A Schur complement for the spin-1/2 XXZ model on a graph of six sites and eight bonds

The bonds ⟨ij⟩ are 1–2, 2–3, 2–4, 3–4, 3–5, 3–6, 4–5, 4–6. H = Σ J [Δ SᵢᶻSⱼᶻ − SᵢˣSⱼˣ − SᵢʸSⱼʸ], in the sector whose total Sᶻ is N below its maximum. Enclose the lowest eigenvalue E₀ for
  (a) N = 3; J = 4; Δ = 0
  (b) N = 3; J = 4; Δ = 3
  (c) N = 3; J = 4 on 3–4 and 8 elsewhere; Δ = 2

Bounds, including intermediate ones, are rounded outwards (lower ones down, upper ones up). Percentages come from the rounded numbers as printed.

(a) No off-diagonal element is positive, so by Perron–Frobenius some ground state is nonnegative and has every symmetry. Up to the site permutations (3 4) and (5 6), and flipping all spins, the amplitudes (with their weights) are ψ₁ on ↓↓↓↑↑↑ (4), ψ₂ on ↓↓↑↑↓↑ (4), ψ₃ on ↓↑↓↓↑↑ (2), ψ₄ on ↓↑↓↑↓↑ (8), ψ₅ on ↓↑↑↑↓↓ (2). The weight w counts the configurations that share an amplitude. H is symmetric for the squared norm Σ wψ², and ⟨H⟩ = Σ wψ(Hψ)/Σ wψ². On the amplitudes, H acts as
  (Hψ)₁ = −2ψ₁ − 4ψ₂ − 2ψ₃
  (Hψ)₂ = −4ψ₁ − 4ψ₄
  (Hψ)₃ = −4ψ₁ − 8ψ₄ − 2ψ₅
  (Hψ)₄ = −2ψ₂ − 2ψ₃ − 4ψ₄ − 2ψ₅
  (Hψ)₅ = −2ψ₃ − 8ψ₄

Single out ψ₄, which has the lowest diagonal entry. Call its index a, and write Hₐₖ for the coefficient of ψₖ in (Hψ)ₐ. The block Q of the other amplitudes has no positive off-diagonal element. So for any positive vector u, it exceeds the diagonal matrix of the ratios dₖ = (Qu)ₖ/uₖ by a sum of squares. Eliminating those amplitudes then proves H ≥ E, if E is below every dₖ and Σₖ HₐₖHₖₐ/(dₖ − E) ≤ Hₐₐ − E. With u = (1, …, 1) the ratios are −8, −4, −6, −2, and E = −10.59 passes:
  8/(−4 + 10.59) + 16/(−6 + 10.59) + 16/(−2 + 10.59) ≤ 6.5625 ≤ −4 + 10.59 = 6.59.

With u = (12, 12, 23, 19) the ratios are −59/6, −4, −86/23, −46/19, and E = −10 passes:
  8/(−4 + 10) + 16/(−86/23 + 10) + 16/(−46/19 + 10) ≤ 6.0000 ≤ −4 + 10 = 6.

For an upper bound, ψ = (2, 2, 4, 3, 3) has Hψ = (−20, −20, −38, −30, −32) and ⟨H⟩ = (−160 − 160 − 304 − 720 − 192)/(16 + 16 + 32 + 72 + 18) = −768/77 ≤ −9.9740. Second-order perturbation theory, Hₐₐ − Σₖ HₐₖHₖₐ/(Hₖₖ − Hₐₐ), gives −4 − 2 − 4 − 4 = −14, provably too low.

Hence −10 ≤ E₀ ≤ −9.9740, a gap of 0.26% of the trial energy's depth below the best unsymmetrized configuration (at 0). Numerically (uncertified) E₀ ≈ −9.9830, so the lower bound has 65% of the slack.

(b) Now
  (Hψ)₁ = −2ψ₁ − 4ψ₂ − 2ψ₃
  (Hψ)₂ = −4ψ₁ − 4ψ₄
  (Hψ)₃ = −4ψ₁ − 18ψ₃ − 8ψ₄ − 2ψ₅
  (Hψ)₄ = −2ψ₂ − 2ψ₃ − 10ψ₄ − 2ψ₅
  (Hψ)₅ = −2ψ₃ − 8ψ₄ − 6ψ₅

Single out ψ₃. With u = (1, …, 1) the ratios are −6, −8, −14, −14, and E = −21.28 passes:
  8/(−6 + 21.28) + 16/(−14 + 21.28) + 4/(−14 + 21.28) ≤ 3.2709 ≤ −18 + 21.28 = 3.28.

With u = (2, 1, 3, 4) the ratios are −4, −20, −40/3, −12, and E = −21.01 passes:
  8/(−4 + 21.01) + 16/(−40/3 + 21.01) + 4/(−12 + 21.01) ≤ 2.9986 ≤ −18 + 21.01 = 3.01.

For an upper bound, ψ = (2, 1, 16, 4, 4) has Hψ = (−40, −24, −336, −82, −88) and ⟨H⟩ = (−320 − 96 − 10752 − 2624 − 704)/(16 + 4 + 512 + 128 + 32) = −3624/173 ≤ −20.9479. Second-order perturbation theory gives −18 − 1/2 − 2 − 1/3 ≈ −20.833, provably too high.

Hence −21.01 ≤ E₀ ≤ −20.9479, a gap of 2.1% of the trial energy's depth below the best unsymmetrized configuration (at −18). Numerically E₀ ≈ −20.9557, so the lower bound has 87% of the slack.

(c) Now
  (Hψ)₁ = −8ψ₂ − 4ψ₃
  (Hψ)₂ = −8ψ₁ − 2ψ₂ − 8ψ₄
  (Hψ)₃ = −8ψ₁ − 26ψ₃ − 16ψ₄ − 4ψ₅
  (Hψ)₄ = −4ψ₂ − 4ψ₃ − 12ψ₄ − 4ψ₅
  (Hψ)₅ = −4ψ₃ − 16ψ₄ − 10ψ₅

Single out ψ₃. With u = (1, …, 1) the ratios are −8, −18, −20, −26, and E = −33.92 passes:
  32/(−8 + 33.92) + 64/(−20 + 33.92) + 16/(−26 + 33.92) ≤ 7.8525 ≤ −26 + 33.92 = 7.92.

With u = (2, 2, 3, 4) the ratios are −8, −22, −20, −22, and E = −33.43 passes:
  32/(−8 + 33.43) + 64/(−20 + 33.43) + 16/(−22 + 33.43) ≤ 7.4237 ≤ −26 + 33.43 = 7.43.

For an upper bound, ψ = (4, 3, 25, 7, 9) has Hψ = (−124, −94, −830, −232, −302) and ⟨H⟩ = (−1984 − 1128 − 41500 − 12992 − 5436)/(64 + 36 + 1250 + 392 + 162) = −3940/119 ≤ −33.1092. Second-order perturbation theory gives −26 − 16/13 − 32/7 − 1 ≈ −32.802, provably too high.

Hence −33.43 ≤ E₀ ≤ −33.1092, a gap of 4.5% of the trial energy's depth below the best unsymmetrized configuration (at −26). Numerically E₀ ≈ −33.1185, so the lower bound has 97% of the slack.